Raising a 2-RDM bound without knowing the answer: 5 electrons in 6 orbitals of CaAs at 3.45 Å

CaAs, with its nuclei 3.45 Å apart along z. We keep 5 electrons in 6 localized ROHF/def2-SVP orbitals of the doublet, and freeze the other 48. Filled in the mean field: 1 = px(As), 2 = σ(Ca–As). Half filled: 3 = py(As). Empty: 4 = σ*(Ca–As), 5 = py(Ca), 6 = px(Ca).

H = Σ h_pq E_pq + ½ Σ (pq|rs)(E_pq E_rs − δ_qr E_ps), where E_pq = a_p†a_q + b_p†b_q, and a and b annihilate up and down electrons. Our bounds are for this finite model, defined by these rounded integrals, with h_pq = h_qp, (pq|rs) = (qp|rs) = (rs|pq) and all others zero. All energies are in millihartree.
h11 = −1300, h22 = −1035, h33 = −1311, h44 = −1183, h55 = −726, h66 = −730, h16 = 57, h24 = 229, h35 = 40
(11|11) = 364, (11|22) = 198, (11|33) = 328, (11|44) = 296, (11|55) = 142, (11|66) = 148, (22|22) = 223, (22|33) = 197, (22|44) = 211, (22|55) = 207, (22|66) = 207, (33|33) = 376, (33|44) = 300, (33|55) = 144, (33|66) = 142, (44|44) = 306, (44|55) = 162, (44|66) = 163, (55|55) = 241, (55|66) = 210, (66|66) = 239
(12|12) = 9, (13|13) = 21, (14|14) = 17, (15|15) = 1, (16|16) = 8, (23|23) = 8, (24|24) = 54, (25|25) = 37, (26|26) = 36, (34|34) = 17, (35|35) = 6, (36|36) = 1, (45|45) = 14, (46|46) = 15, (56|56) = 15
(11|16) = −32, (11|24) = −79, (11|35) = −21, (22|16) = 4, (22|24) = −5, (22|35) = 3, (33|16) = −27, (33|24) = −81, (33|35) = −26, (44|16) = −20, (44|24) = −74, (44|35) = −16, (55|16) = 10, (55|24) = 31, (55|35) = 10, (66|16) = 13, (66|24) = 30, (66|35) = 7
(12|14) = −9, (12|26) = 8, (12|46) = 6, (13|15) = −2, (13|36) = −3, (13|56) = 2, (14|26) = 2, (14|46) = −2, (15|36) = 1, (15|56) = 2, (16|24) = 16, (16|35) = 5, (23|25) = 7, (23|34) = −9, (23|45) = 5, (24|35) = 12, (25|34) = 1, (25|45) = 22, (26|46) = 22, (34|45) = −2, (36|56) = 1

We want a good lower bound on the energy E of the lowest doublet, and will compare with a trial state only at the end. The variational 2-RDM (two-electron reduced density matrix) lower bound, or bootstrap, is a semidefinite program. Its unknowns are the one- and two-body moments (expectation values), and it minimizes ⟨H⟩ under conditions that the true state meets. The moments that it finds, the minimizer, need not be those of any state. They can be taken real, and averaged over spin rotations and the changes of orbitals' signs that leave H unchanged. For an open shell, averaging over rotations makes the program smaller but the bound weaker. We start with the sum rules ⟨N⟩ = 5, ⟨E_pq N⟩ = 5⟨E_pq⟩ and ⟨S²⟩ = ¾, and with ⟨O†O⟩ ≥ 0 for every O that removes two electrons (the P condition), adds two (Q) or moves one (G). At each step we try further conditions, going on to larger ones, up to a limit, if none gains much. We shortlist them by their results, and from that list keep the cheapest that gains at least half as much as the best.

For orbital 1, say, α1 = a1†a1, β1 = b1†b1, α1′ = 1 − α1, n1 = E11, m1 = 2 − n1, q1 = n1 − 1, S1 is its spin, and z1 and s1 project on zero and single occupation. Numbers are computed in floating point unless they are called proved. Proved bounds are rounded outwards. Unproved energies and gains can be off by 1 in their last digit, as we round them so that they add up. Working uses the printed numbers, an expectation value given without working uses the unrounded moments, and a 0 may be a small number rounded.

Step 1. P, Q and G give −3645.535. We show a few of the moments, rounded, in units of 10⁻⁴.
moment | meaning | minimizer
m1 | holes in px(As) | 6838
n4 | electrons in σ*(Ca–As) | 3564
q3 | excess electrons in py(As) | 3322
m2n4 | holes in σ(Ca–As) times electrons in σ*(Ca–As) | 4046
m1q3 | holes in px(As) times excess electrons in py(As) | 3858
m1n4 | holes in px(As) times electrons in σ*(Ca–As) | 3135
S2·S3 | spin correlation of σ(Ca–As) and py(As) | −829
S1·S2 | spin correlation of px(As) and σ(Ca–As) | −823
S1·S3 | spin correlation of px(As) and py(As) | 733
E42² | a pair from σ(Ca–As) to σ*(Ca–As) | −3458
E42E53 | electrons from σ(Ca–As) to σ*(Ca–As) and from py(As) to py(Ca) | −3183
E61E42 | electrons from px(As) to px(Ca) and from σ(Ca–As) to σ*(Ca–As) | −3077

Erdahl's T1 condition is ⟨O†O + OO†⟩ ≥ 0 for any sum O of products of three annihilators. The three-body terms cancel. T2 is like T1, but for products of a creator followed by two annihilators. The negative eigenvalues of the whole T1 matrix, over spin orbitals, add up to −5780 in those units, with most weight on products of the orbitals 245 (18%), 246 (17%), 244 (10%) and 134 (7%). Those of T2 add up to −25953, led by 2†24 (8%), 2†23 (5%), 2†12 (5%) and 3†24 (4%).

To find the numbered tests, we scan thousands of simple inequalities at the minimizer, and pick a few that it breaks, favouring short ones with a large estimated gain.

(1) X = m1 − q3, or 3 less the electrons in px(As) and py(As), takes integer values, so X² ≥ X.
⟨X⟩ = ⟨m1 − q3⟩ = 6838 − 3322 = 3516
⟨X²⟩ = ⟨1 + m1 + 2 z1 − s3 − 2 m1q3⟩ = 10000 + 6838 + 2(95) − 6508 − 2(3858) = 2804
⟨½X(X − 1)⟩ = ½(2804) − ½(3516) = −356, which is impossible.

(2) W = 3 S2·S3 + 2 S1·S2 vanishes unless σ(Ca–As) has an unpaired electron. If only orbital 3 has one too, W ≥ −9/4, and if only 1 has, W ≥ −3/2. If both have, W is 5/4 in the quartet and −5/4 ± ½√7 in the doublets. So, rounding down, W ≥ −(21/8) s2.
⟨(21/8) s2 + 3 S2·S3 + 2 S1·S2⟩ = (21/8)(751) + 3(−829) + 2(−823) ≈ −2162, which is impossible.

Braces limit O to some orbitals. Three sets in braces give the orbitals for each of O's three factors. Doublet or quartet limits O to that spin. We can ask that a few orbitals have a positive reduced density matrix, with only the electron numbers and spins that the other orbitals can complete. Its higher moments are new unknowns, shared with any other condition on those orbitals.
A condition's cost is its number of Lagrange multipliers: one for an equation or inequality, and r(r + 1)/2 for each spin block with r rows, which makes 2034 for P, Q and G. Its least eigenvalue is that of its matrix at the current minimizer, in the moments' units, with a row for each distinct product of operators. Its gain is the rise in the bound when we add it and solve again. A density matrix has a row for each allowed state. Higher moments are chosen to make the least eigenvalue as large as possible, even where kept conditions share them.
To search for good orbitals for a type of condition, we estimate the gains of many choices, solve with up to three of the most promising, and list the best. Other candidates may just take the orbitals of a numbered test. In all we solve with 16 conditions, and list 8.
condition | cost | least eigenvalue | gain
(1) alone | 1 | – | 0.180
(1) for every choice of orbitals | 15 | – | 0.180
T1 on {2,4,5} | 37 | −159 | 0.463
T2 on {2,3} | 39 | −177 | 0.133
quartet T2 on {1,2,4} | 45 | −261 | 0.433
density matrix of {1,2,3} | 104 | −28 | 1.388
(2) for every choice of orbitals | 120 | – | 1.905
T2 on {1,2,3,4}†{2}{1,4} | 172 | −277 | 0.873
We keep the density matrix of {1,2,3}, and the bound rises to −3644.147.

Step 2. From here on we mostly pick moments that have changed a lot, or that a test below depends on.
moment | meaning | last minimizer | minimizer
m2 | holes in σ(Ca–As) | 2365 | 2375
S1·S2 | spin correlation of px(As) and σ(Ca–As) | −823 | −429
S2·S4 | spin correlation of σ(Ca–As) and σ*(Ca–As) | −505 | −922
S2·S6 | spin correlation of σ(Ca–As) and px(Ca) | 144 | 123
E42 | an electron from σ(Ca–As) to σ*(Ca–As) | −1506 | −1651

The negative eigenvalues of T1 add up to −5709, led by 245 (13%), 246 (13%), 134 (10%) and 244 (8%). Those of T2 add up to −23039, led by 2†24 (8%), 2†23 (4%), 2†12 (4%) and 6†16 (4%).

(3) The spin of σ(Ca–As) can't pair fully with px(As), py(As) and σ*(Ca–As) at once. They have spin j ≤ 3/2, and its product with a spin ½ is at least −(j + 1)/2. So S2·(S1 + S3 + S4) ≥ −(5/4) s2.
⟨(5/4) s2 + S1·S2 + S2·S3 + S2·S4⟩ = (5/4)(879) + (−429) + (−450) + (−922) ≈ −702, which is impossible.

(4) X = β2′ + α4 − α2′ takes integer values, so X(X − 1) ≥ 0.
⟨½X(X − 1)⟩ = ⟨α2′ − α2′β2′ − α2′α4 + β2′α4⟩ = 1187 − 748 − 1185 + 570 = −176, which is impossible.

(5) While σ(Ca–As) holds one electron, the other orbitals have spin 0 or 1, to make ½ in all. Then S2·S = ½(S² + S2² − (S − S2)²) is ¾ or −¼. So S2·S ≥ −¼ s2.
⟨S2·S⟩ = ⟨¾ s2 + S1·S2 + S2·S3 + S2·S4 + S2·S5 + S2·S6⟩ = ¾(879) + (−429) + (−450) + (−922) + 136 + 123 ≈ −883
⟨¼ s2 + S2·S⟩ = ¼(879) + (−883) ≈ −663, which is impossible.

The Brillouin conditions are ⟨[H, E_pq]⟩ = 0, which holds in any eigenstate.
We solve with 22 conditions, and list 12.
condition | cost | least eigenvalue | gain
(3) alone | 1 | – | 1.301
(5) alone | 1 | – | 1.338
(4) alone | 1 | – | 0.278
(5) for every choice of orbitals | 6 | – | 2.741
Brillouin conditions | 15 | – | 0.016
(4) for every choice of orbitals | 30 | – | 0.318
T2 on {2,4} | 39 | −178 | 0.302
T1 on {3,4}{3,5}{2,3,4} | 101 | −163 | 0.797
(2) for every choice of orbitals | 120 | – | 1.579
T2 on {2,3,4}†{2}{3,4,5} | 216 | −286 | 0.817
T1 on {1,2,4,6} | 220 | −194 | 1.082
quartet T2 on {1,2,4,6} | 300 | −309 | 1.309
We keep (5) for every choice of orbitals, and the bound rises to −3641.406.

Step 3.
moment | meaning | last minimizer | minimizer
m1 | holes in px(As) | 6747 | 6212
q3 | excess electrons in py(As) | 3519 | 3955
S1·S5 | spin correlation of px(As) and py(Ca) | −578 | −200
S3·S4 | spin correlation of py(As) and σ*(Ca–As) | 569 | 236
E12E62 | electrons from σ(Ca–As) to px(As) and from σ(Ca–As) to px(Ca) | −469 | −758

The negative eigenvalues of T1 add up to −5168, led by 224 (10%), 244 (8%), 134 (8%) and 116 (7%). Those of T2 add up to −21676, led by 2†24 (5%), 1†24 (5%), 4†24 (5%) and 3†24 (4%).

(6) This tests the amplitude for moving two electrons from px(As) and py(Ca) to py(As) and px(Ca) with the T1 operators u = a1b1a6, v = a1b3a5, w = b1a3a5 and x = a3b3a6, writing (u,v) for ⟨u†v + vu†⟩.
(u,u) = ⟨α1β1α6 + α1′β1′α6′⟩ = ⟨α6 + α1′β1′ − α1′α6 − β1′α6⟩ = 539 + 114 − 524 − 132 = −3, which is already impossible
(v,v) = ⟨α1β3α5 + α1′β3′α5′⟩ = ⟨α1′ − α1′β3 − α1′α5 + β3α5⟩ = 3106 − 2754 − 319 + 475 = 508
(w,w) = ⟨β1α3α5 + β1′α3′α5′⟩ = ⟨β1′ − β1′α3 − β1′α5 + α3α5⟩ = 3106 − 2754 − 186 + 18 = 184
(x,x) = ⟨α3β3α6 + α3′β3′α6′⟩ = ⟨1 − α3 − β3 − α6 + α3β3 + α3α6 + β3α6⟩ = 10000 − 6977 − 6977 − 539 + 4065 + 242 + 394 = 208
(u,v) = ⟨a5†b3†b1a6⟩ = 147
(u,w) = ⟨−a3†a5†a6a1⟩ = 13
(u,x) = ⟨a3†b3†b1a1⟩ = 105
(v,w) = ⟨−a1†b3†b1a3⟩ = 343
(v,x) = ⟨a3†a6†a5a1⟩ = −219
(w,x) = ⟨−a6†b3†b1a5⟩ = 101
For O = u − v + w − x, (O,O) = −3 + 508 + 184 + 208 − 2(147) + 2(13) − 2(105) − 2(343) + 2(−219) − 2(101) = −907, which is impossible.

We solve with 24 conditions, and list 10.
condition | cost | least eigenvalue | gain
T1 on {1,4,6} | 37 | −108 | 0.115
T1 on {1,3}{1,3}{5,6} | 39 | −228 | 0.453
density matrices of all pairs | 225 | −15 | 0.091
T2 on {1,2,4} | 423 | −226 | 0.285
T1 on {1,2,4}{2,3,4}{1,3,4,5} | 650 | −243 | 1.496
T2 on {1,2,4}†{2,4}{1,2,6} | 681 | −263 | 0.499
density matrix of {1,2,3,4} | 846 | −9.1 | 5.744
T1 on {1,2,3,4,6} | 875 | −335 | 1.829
quartet T2 on {1,2,3,4,6} | 1275 | −274 | 2.286
T2 on {1,2,4,6}†{3,5}{1,2,4} | 1476 | −195 | 1.071
We keep the density matrix of {1,2,3,4}, and the bound rises to −3635.662.

Step 4. The unit is now 10⁻³.
moment | meaning | last minimizer | minimizer
m2 | holes in σ(Ca–As) | 241 | 212
z2 | σ(Ca–As) empty | 68 | 43
m2n4 | holes in σ(Ca–As) times electrons in σ*(Ca–As) | 352 | 252
E53 | an electron from py(As) to py(Ca) | 204 | 246
E61 | an electron from px(As) to px(Ca) | 151 | 147

The negative eigenvalues of T1 add up to −166, led by 134 (9%), 225 (7%), 226 (7%) and 335 (6%). Those of T2 add up to −652, led by 6†25 (6%), 6†16 (5%), 5†35 (5%) and 5†26 (5%).

T2′ extends T2 by letting each of its two squares add its own single annihilators, on any of the same orbitals, to O.
We solve with 15 conditions, and list 9.
condition | cost | least eigenvalue | gain
Brillouin conditions | 15 | – | 0.352
quartet T2 on {1,3,5,6} | 300 | −5.0 | 0.122
T1 on {1,2,3,4,6} | 875 | −7.3 | 0.209
quartet T2 on {1,2,3,4,6} | 1275 | −6.3 | 0.228
all of T1 | 2695 | −12 | 1.686
T2′ on {1,2,4,6} | 2928 | −13 | 0.445
quartet T2 | 4095 | −8.0 | 1.279
T2′ on {1,2,3,4,6} | 10455 | −22 | 1.752
T2′ on {2,4,5,6}†{1,2,3,4,5,6}{1,2,3,4,5,6} | 14076 | −12 | 2.009
The last addition has cut the gain of T1 on {1,2,3,4,6} from 1.829 to 0.209. We keep all of T1, and the bound rises to −3633.976.

Step 5. The unit is now 10⁻⁴.
moment | meaning | last minimizer | minimizer
n5 | electrons in py(Ca) | 1304 | 1128
q3 | excess electrons in py(As) | 3835 | 4433
s3 | py(As) singly occupied | 5854 | 5177
E42² | a pair from σ(Ca–As) to σ*(Ca–As) | −2732 | −2848
E51E13 | electrons from px(As) to py(Ca) and from py(As) to px(As) | 1749 | 1766

The negative eigenvalues of T2 add up to −2948, led by 5†35 (11%), 6†16 (10%), 6†25 (7%) and 5†25 (5%).

(7) This tests the amplitude for moving an electron from py(As) to py(Ca) with the T2 operators u = b5†a3a5, v = b4†a3a4 and w = b1†a1a5.
(u,u) = ⟨α3α5β5′ + α3′α5′β5⟩ = ⟨β5 + α3α5 − α3β5 − α5β5⟩ = 564 + 16 − 480 − 102 = −2, which is already impossible
(v,v) = ⟨α3α4β4′ + α3′α4′β4⟩ = ⟨β4 + α3α4 − α3β4 − α4β4⟩ = 1131 + 663 − 513 − 500 = 781
(w,w) = ⟨α1β1′α5 + α1′β1α5′⟩ = ⟨α1′ − α1′β1′ − α1′α5 + β1′α5⟩ = 3315 − 189 − 272 + 180 = 3034
(u,v) = ⟨−a4†b5†b4a5⟩ = −151
(u,w) = ⟨−a1†b5†b1a3⟩ = −244
(v,w) = 0
For O = 10u + 2v + w, (O,O) = 100(−2) + 4(781) + 3034 + 40(−151) + 20(−244) + 4(0) = −4962, which is impossible.

condition | cost | least eigenvalue | gain
(7) with any coefficients | 6 | −50 | 0.088
density matrices of all pairs | 225 | −1.9 | 0.003
density matrices of {1,2,4,6} and {1,3,4,5} | 1692 | −2.7 | 2.434
T2 on {1,3,4,5} | 2380 | −52 | 0.109
T2′ on {1,3,4,5,6}†{1,2,3,4}{1,2,3,4} | 4743 | −90 | 1.545
T2 on {1,3,4,5,6} | 9150 | −58 | 0.552
T2 on {1,2,3,4,5,6}†{1,3,4,6}{3,4,5,6} | 11421 | −78 | 0.756
all of T2 | 27531 | −87 | 1.434
We keep the density matrices of {1,2,4,6} and {1,3,4,5}, and the bound rises to −3631.542.

Step 6.
moment | meaning | last minimizer | minimizer
S1·S5 | spin correlation of px(As) and py(Ca) | −137 | −254
S3·S5 | spin correlation of py(As) and py(Ca) | −697 | −463
S3·S6 | spin correlation of py(As) and px(Ca) | −91 | −187
E42 | an electron from σ(Ca–As) to σ*(Ca–As) | −1551 | −1569
E21E64 | electrons from px(As) to σ(Ca–As) and from σ*(Ca–As) to px(Ca) | −612 | −431

The negative eigenvalues of T2 add up to −714, led by 6†16 (13%), 6†36 (12%), 6†15 (11%) and 5†15 (9%).

condition | cost | least eigenvalue | gain
T2′ on {1,3,4,5,6}†{1,2,3,4}{1,2,3,4} | 4743 | −49 | 0.299
all of T2 | 27531 | −51 | 0.329
We keep T2′ on {1,3,4,5,6}†{1,2,3,4}{1,2,3,4}, and the bound rises to −3631.243.

We stop here, as the conditions' gains have become small next to their total so far.

How much is still missing? The bound has risen by 14.292, while the sum of T2's negative eigenvalues, in units of 10⁻⁴, has gone from −25953 to −380. But that sum can't see what T2 itself misses, so a small one doesn't mean a small gap. To know, we need an upper bound.
A configuration lists the number of electrons in each orbital. The upper bound comes from a trial state, here the lowest doublet eigenvector, at −3627.886. Its main configurations, with their weights rounded down, are 122000 78.4%, 111110 7.2%, 121010 6.6%, 120200 1.9%, 112100 1.7%, 102200 1.7%. So the gap was 17.649 and is now 3.357, with 81% of it closed.

These six additions cost 10086. Leaving out each addition in turn would lose 0.000, 0.222, 2.696, 0.561, 1.188 and 0.299. So the density matrix of {1,2,3} could now be dropped. For comparison, P, Q and G would leave 13.399 with all of T1 at a cost of 2695, or 4.604 with all of T2′ at a cost of 30201.

For the member of the multiplet with Sz = S, which S₊ annihilates, instead of the average over rotations, P, Q and G alone would cost 5772 and leave an energy gap of 9.556.

For the conditions that we kept, the Lagrange multipliers write H as a constant plus terms with nonnegative expectation values (a sum-of-squares certificate, too long to print). Rounding them and the trial state, checking in exact arithmetic and rounding the result outwards proves −3631.243 ≤ E ≤ −3627.886.
Evaluating the certificate in the trial state shows where the remaining gap is, rounded so as to add up: 0.223 in P, 1.206 in G, 0.133 in (5) for every choice of orbitals, 0.280 in the density matrix of {1,2,3,4}, 0.446 in all of T1, 0.541 in the density matrices of {1,2,4,6} and {1,3,4,5} and 0.528 in T2′ on {1,3,4,5,6}†{1,2,3,4}{1,2,3,4}. The other conditions have under 0.001 each.